Weighted cluster bounds for the Kondo lattice model on the honeycomb lattice at n = 1/2

Spin-½ electrons move on an infinite two-dimensional lattice with sites A and B in each cell. Each site i also has a localized spin ½, labelled i′. Each cell's bonds, with the far end's cell offset in brackets, are A–B, B–A(1,0), B–A(0,1). Each site has three bonds.

  H = −Σ_bonds t T_ij + Σ_sites J_K S_i·S_i′,

with T_ij = Σ_σ (c†_iσ c_jσ + h.c.), n_i = n_i↑ + n_i↓ and S_i the spin at i. Here t = 1 and J_K = 1.5. There are n = 1/2 electrons per site, or 1 per cell, and e is the ground-state energy per site. How well do clusters of 2 to 6 sites, and stars, bound e from below?

Bounds are rounded outwards (lower ones down, upper ones up), and levels are rounded down unless marked “about”. Unless stated otherwise, gaps and percentages come from the printed numbers.

Single bonds. Sharing each site's terms equally among its bonds writes H as a sum of two-site operators h.
  3 per cell: h = −T_12 + 0.5(S_1·S_1′ + S_2·S_2′). With N = 0 to 4 electrons the lowest levels are 0, −0.125 − 0.25√21 ≥ −1.2707, −2.0610, −0.125 − 0.25√21 ≥ −1.2707 and 0.
A bond holds N = 1 on average, and that level lies on the levels' lower convex hull, so e ≥ 3/2 × [−1.2707] ≥ −1.9061.

Stars. Give each site its own terms, with μ = −1.2, and half of each of its bonds. Its neighbours then enter through a single orbital 2, with hopping ½√(Σt²).
  Σt² = 3 × 1², so h = −√0.75 T_12 + 1.5 S_1·S_1′ + 1.2 n_1, with lowest levels 0, −0.8294, −1.0115, −0.2122 and 2.4 for N = 0 to 4.
So e ≥ [2 × (−1.0115) − 1.2]/2 = −1.6115.

Upper bounds come from trial states. Uncorrelated sites, filled at random so as to minimize just the on-site terms, have energy −0.5625. A Fermi sea among frozen local spins (hardly any net spin) gives e ≤ −1.1269. Separate strips holding 13/15 of the bonds, in matrix-product states of bond dimension 120, give e ≤ −1.2060. A gap is the distance from a lower bound to −1.2060, relative to the energy −0.5625 + 1.2060 = 0.6435 gained over the uncorrelated sites.

Anderson's clusters. Averaging a ground state over the lattice's symmetries keeps its energy and gives equivalent terms equal means. All sites are equivalent. So if a cluster operator h has the same total coefficient, for each type of term, as one cell of H − μ Σ n_i, then 2e − μ = ⟨h⟩, which is at least the lowest level λ of h over all sectors of particle number and Sᶻ. Each bound has its own best μ, and a cluster's means refer to a mixture of the lowest states of h with the right density. The table gives the lower bound on e when each total is shared equally, and when the shares are optimized. Sites are named by position, so B10 is site B of cell (1,0).
row | sites | shape | bonds | largest sector | equal weights | optimized | gap | seconds
(a) | A00 B00 A01 | path | 2 | 56 | −1.7566 | −1.6808 | 74% | <0.1
(b) | A00 B00 A01 A10 | star | 3 | 346 | −1.7862 | −1.5720 | 57% | 0.2
(c) | A01 B01 A10 B10 A11 | path | 4 | 2252 | −1.6375 | −1.5569 | 55% | 1
(d) | A00 B00 A01 B01 A10 | tree | 4 | 2252 | −1.6592 | −1.5005 | 46% | 2
(e) | B00 A01 B01 A10 B10 A11 | 6-ring | 6 | 15184 | −1.4817 | −1.4817 | 43% | 20
(f) | A01 B01 A02 B10 A11 B11 | tree | 5 | 15184 | −1.6256 | −1.4409 | 37% | 53
With equal weights (b) loses to some smaller cluster. At equal size, optimized (f) beats (e) despite having fewer bonds.

Number the sites as listed, from 1. Row (a) has bonds 12 23. Its optimized weights, at μ = −2.51, round to
  h = −3(T_12 + T_23)/2 + 1.46(S_1·S_1′ + S_3·S_3′)/2 + 1.54 S_2·S_2′ + 2.29(n_1 + n_3)/2 + 2.73 n_2.
With 0, 1, 2, … electrons the lowest levels are about 0.00, −0.850, −0.853, −0.05, 1.53, 4.99, 10.04. The proved minimum gives e ≥ [−0.8529 − 2.51]/2 ≥ −1.6815. A separate certificate, not shown, has less rounded coefficients, and its own minimum over all particle numbers gives −1.6808.

Row (b) has bonds 12 23 24. Its optimized weights, at μ = −1.66, round to
  h = −3(T_12 + T_23 + T_24)/3 + 1.11(S_1·S_1′ + S_3·S_3′ + S_4·S_4′)/3 + 1.89 S_2·S_2′ + 0.91(n_1 + n_3 + n_4)/3 + 2.41 n_2.
The levels are about 0.00, −1.14, −1.484, −1.475, −1.30, −0.80, −0.23, 2.10, 6.64. The proved minimum gives e ≥ [−1.4839 − 1.66]/2 ≥ −1.5720.

Row (c) has bonds 12 25 34 45. Its optimized weights, at μ = −2.15, round to
  h = −0.93(T_12 + T_34)/2 − 2.07(T_25 + T_45)/2 + 0.24(S_1·S_1′ + S_3·S_3′)/2 + 1.48(S_2·S_2′ + S_4·S_4′)/2 + 1.28 S_5·S_5′ + 0.45(n_1 + n_3)/2 + 2.18(n_2 + n_4)/2 + 1.67 n_5.
The levels are about 0.00, −0.76, −0.964, −0.963, −0.87, −0.62, −0.01, 0.93, 2.62, 5.05, 8.60. The proved minimum gives e ≥ [−0.9641 − 2.15]/2 ≥ −1.5571. A separate certificate with less rounded coefficients gives −1.5569.

Row (d) has bonds 12 23 25 34. In its certificate, at μ = −1.89, h is the sum over rows of the coefficient times the average of the operators.
operators | equal share | mean at equal shares (uncertified) | optimized coefficient, rounded
T_ij, total −3:
  T_12, T_25 | 1/2 | 0.97 | −1.36
  T_23 | 1/4 | 1.04 | −1.22
  T_34 | 1/4 | 0.84 | −0.42
S_i·S_i′, total 3:
  S_1·S_1′, S_5·S_5′ | 2/5 | −0.12 | 0.47
  S_2·S_2′ | 1/5 | −0.11 | 1.76
  S_3·S_3′ | 1/5 | −0.18 | 0.69
  S_4·S_4′ | 1/5 | −0.24 | 0.08
n_i, total 3.78:
  n_1, n_5 | 2/5 | 0.34 | 0.48
  n_2 | 1/5 | 0.83 | 2.06
  n_3 | 1/5 | 0.59 | 1.07
  n_4 | 1/5 | 0.41 | 0.17
The levels are about 0.00, −0.93, −1.110, −1.112, −1.05, −0.90, −0.51, 0.07, 1.06, 3.44, 7.56. The proved minimum gives e ≥ [−1.1124 − 1.89]/2 = −1.5012. A separate certificate with less rounded coefficients gives −1.5005. Equal weights let ⟨n_2⟩ exceed ⟨n_1⟩ by 0.49, and the optimum brings both to about 0.50.

Reweighting (d) gains 0.1587, or 35% of its gap at equal weights. By the unrounded bounds of separate runs, reweighting only n_i gives 48% of that gain, only S_i·S_i′ gives 10% and only T_ij gives 3%. Reweighting all but n_i gives 14%, all but S_i·S_i′ gives 53% and all but T_ij gives 78%.

The gap 0.2945 of (d) splits among the terms of H by the difference of their uncertified means:
term | coefficient per site | mean in the bound | in the best trial state | part of the gap
T_ij | −1.5 | 0.824 | 0.530 | 0.441
S_i·S_i′ | 1.5 | −0.177 | −0.274 | −0.146

Result: −1.4409 ≤ e ≤ −1.2060, a gap of 37%. The lower bound comes from row (f), by a separate certificate that is not shown. The best mean-field energy found, −1.1269, is too high by 0.0791 to 0.3140.